Two unequal rooms joined by one door

The hard box 0 < x < 7, 0 < y < 3 has a thin hard wall at x = 6, open for 1 < y < 2. Bound the lowest levels of the continuum −∇².

Bounds, including those on the lowest level's shift, are rounded outwards (lower ones down, upper ones up). Gaps, percentages and the shift come from the printed numbers.

Without the wall, the first levels are 58π²/441 = 1.298 and 85π²/441 = 1.902. With the door shut, the first is 5π²/36 = 1.370778. At energy E, the mode sin qy with q = mπ/3 has κ = √(q² − E), and with unit value at the wall and zero at both ends, its slope drops there by D = κ(coth 6κ + coth κ).

Weinstein's method lowers the levels by relaxing ψ = 0 on the wall to the single condition ∫gψ dy = 0. Take g = 1 on (0, 0.75), 4 on (0.75, 1), 4 on (2, 2.25) and 1 on (2.25, 3), so that G = ∫g sin qy dy = [1 + 3 cos(3q/4) − 4 cos(q) + 4 cos(2q) − 3 cos(9q/4) − cos(3q)]/q. At E = 1.35:

m | κ | D | G | G²/D ≤
1 | 0.503366i | −3.212 | 2.1416 | −1.427
3 | 2.919 | 5.855 | 1.833 | 0.574
5 | 5.105 | 10.21 | −1.192 | 0.140
7 | 7.238 | 14.48 | 0.306 | 0.007
9 | 9.353 | 18.71 | 1.511 | 0.123
11 | 11.46 | 22.92 | −0.542 | 0.013
13 | 13.564 | 27.13 | −0.459 | 0.008
15 | 15.665 | 31.33 | 0.907 | 0.027
17 | 17.764 | 35.53 | 0.126 | 0.001
19 | 19.863 | 39.73 | −0.314 | 0.003

The modes that the table skips have G = 0. The later terms add at most 0.011, for a total of at most −0.52. A negative total means that the constraint removes the one level below E, so λ₁ ≥ 1.35. From above, let ψ solve −∇²ψ = Eψ in each room. Across the door it is piecewise linear, with 0 at the ends and 1 at 1.5. Its transform is F = [−2 sin(q) + 4 sin(3q/2) − 2 sin(2q)]/q². At E = 1.37:

m | κ | D | F | F²D ≤
1 | 0.522855i | −116.25 | 0.4887 | −27.76
3 | 2.9154 | 5.848 | −0.4053 | 0.97
5 | 5.103 | 10.21 | 0.272 | 0.76
7 | 7.236 | 14.47 | −0.139 | 0.28
9 | 9.352 | 18.70 | 0.045 | 0.04
11 | 11.46 | 22.92 | −0.004 | 0.01
13 | 13.563 | 27.13 | 0.003 | 0.01
15 | 15.664 | 31.33 | −0.016 | 0.01
17 | 17.764 | 35.53 | 0.0236 | 0.02
19 | 19.86 | 39.72 | −0.019 | 0.02

The modes that the table skips have F = 0. The later terms add at most 0.03, for a total of at most −25.61. This has the sign of ∫|∇ψ|² − Eψ², so λ₁ ≤ 1.37. With several functions of each kind the sums become matrices, whose negative eigenvalues count the levels. The first row below starts afresh, with a constant g on each piece of wall and a single hat function in each door, and later rows subdivide these, most finely near the wall's tips.

functions g, ψ | λ₁ | λ₂ | λ₃ | λ₄ | λ₁'s gap/shift | time
2, 1 | 1.349 to 1.362 | 2.100 to 2.155 | 3.31 to 3.47 | 4.656 to 4.661 | 102% | 0.2 s
6, 3 | 1.3564 to 1.3597 | 2.132 to 2.147 | 3.406 to 3.445 | 4.658 to 4.660 | 26% | 0.2 s
12, 7 | 1.35764 to 1.35845 | 2.137 to 2.141 | 3.421 to 3.431 | 4.659 to 4.660 | 6.4% | 0.1 s
26, 17 | 1.358009 to 1.358071 | 2.138 to 2.140 | 3.425 to 3.427 | 4.659 to 4.660 | 0.49% | 0.3 s

The shift of λ₁ from the shut room is 0.01270 to 0.01277, and the table divides by the first. That is 17% of what removing the wall would give, with 33% of it open.